Anderson's cluster bound for the transverse-field Ising model on the infinite pyrochlore lattice

Each site is bonded to its six nearest neighbours. With Pauli matrices, H = Σ J ZᵢZⱼ − Σ h Xᵢ. Enclose the ground-state energy per site, e₀, for
  (a) J = −1; h = 8
  (b) J = −1; h = 3

Bounds are rounded outwards (lower ones down, upper ones up). Percentages come from the rounded numbers as printed.

(a) The lattice contains a tetrahedron, with bonds 1–2, 1–3, 1–4, 2–3, 2–4, 3–4. Let K be the same model on this cluster, with J = −1; h = 4. Its couplings total ΣJ = −6, Σh = 16, which is what H has for 2 sites, counting half of each bond at a site. The lattice's symmetries reach every site and every bond, so all copies of K add up to a multiple of H. Hence e₀ is at least K's lowest level divided by that number of sites.

No off-diagonal element is positive, so by Perron–Frobenius some ground state is nonnegative and has every symmetry. Up to the site permutations (1 2 3 4) and (1 2), and flipping all spins, the amplitudes (with their weights) are ψ₁ on ↑↑↑↑ (2), ψ₂ on ↓↑↑↑ (8), ψ₃ on ↓↓↑↑ (6). The weight w counts the configurations that share an amplitude. K is symmetric for the squared norm Σ wψ², and ⟨K⟩ = Σ wψ(Kψ)/Σ wψ². On the amplitudes, K acts as
  (Kψ)₁ = −6ψ₁ − 16ψ₂
  (Kψ)₂ = −4ψ₁ − 12ψ₃
  (Kψ)₃ = −16ψ₂ + 2ψ₃
For any positive ψ, the lowest level is a weighted average of the entry-by-entry ratios Kψ/ψ, as the overlap of ψ with that nonnegative ground state shows. So the least ratio is a lower bound (Barta). ψ = (90, 59, 51) gives Kψ = (−1484, −972, −842), so e₀ ≥ (−842/51)/2 = −421/51 ≥ −8.2550.

For an upper bound, give every site the unnormalized amplitudes (1, 1) on ↑, ↓, with ⟨Z⟩ = 0 and ⟨X⟩ = 1. With 3 bonds per site, e₀ ≤ −8.

Hence −8.2550 ≤ e₀ ≤ −8, a gap of 3.2% of the trial energy's depth below the spectrum's mean (at 0).

(b) The lattice contains two tetrahedra that share a corner, with bonds 1–2, 1–3, 1–4, 2–3, 2–4, 3–4, 4–5, 4–6, 4–7, 5–6, 5–7, 6–7. Let K be the same model on this cluster, with J = −2; h = 6 on site 4 and 3 elsewhere. Its couplings total ΣJ = −24, Σh = 24, which is what H has for 8 sites.

Up to the site permutations (1 5 2 6 3 7) and (1 2), and flipping all spins, the amplitudes (with their weights) are ψ₁ on ↑↑↑↑↑↑↑ (2), ψ₂ on ↓↑↑↑↑↑↑ (12), ψ₃ on ↑↑↑↓↑↑↑ (2), ψ₄ on ↓↓↑↑↑↑↑ (12), ψ₅ on ↓↑↑↓↑↑↑ (12), ψ₆ on ↓↑↑↑↓↑↑ (18), ψ₇ on ↓↓↓↑↑↑↑ (4), ψ₈ on ↓↓↑↓↑↑↑ (12), ψ₉ on ↓↓↑↑↓↑↑ (36), ψ₁₀ on ↓↑↑↓↓↑↑ (18). Now
  (Kψ)₁ = −24ψ₁ − 18ψ₂ − 6ψ₃
  (Kψ)₂ = −3ψ₁ − 12ψ₂ − 6ψ₄ − 6ψ₅ − 9ψ₆
  (Kψ)₃ = −6ψ₁ − 18ψ₅
  (Kψ)₄ = −6ψ₂ − 8ψ₄ − 3ψ₇ − 6ψ₈ − 9ψ₉
  (Kψ)₅ = −6ψ₂ − 3ψ₃ + 4ψ₅ − 6ψ₈ − 9ψ₁₀
  (Kψ)₆ = −6ψ₂ − 12ψ₉ − 6ψ₁₀
  (Kψ)₇ = −9ψ₄ − 18ψ₇ − 9ψ₈
  (Kψ)₈ = −6ψ₄ − 6ψ₅ − 3ψ₇ − 9ψ₉
  (Kψ)₉ = −3ψ₄ − 6ψ₆ − 3ψ₈ − 2ψ₉ − 6ψ₁₀
  (Kψ)₁₀ = −6ψ₅ − 6ψ₆ − 12ψ₉ + 8ψ₁₀
ψ = (88, 25, 23, 13, 9, 8, 15, 8, 5, 5) gives Kψ = (−2700, −768, −690, −392, −276, −240, −459, −222, −151, −122), so e₀ ≥ (−768/25)/8 = −3.84.

For an upper bound, give every site the unnormalized amplitudes (7, 2) on ↑, ↓, with ⟨Z⟩ = 45/53 and ⟨X⟩ = 28/53. With 3 bonds per site, e₀ ≤ −3·(45/53)·(45/53) − 3·(28/53) ≤ −3.7475.

Hence −3.84 ≤ e₀ ≤ −3.7475, a gap of 2.5% of the trial energy's depth below the spectrum's mean (at 0).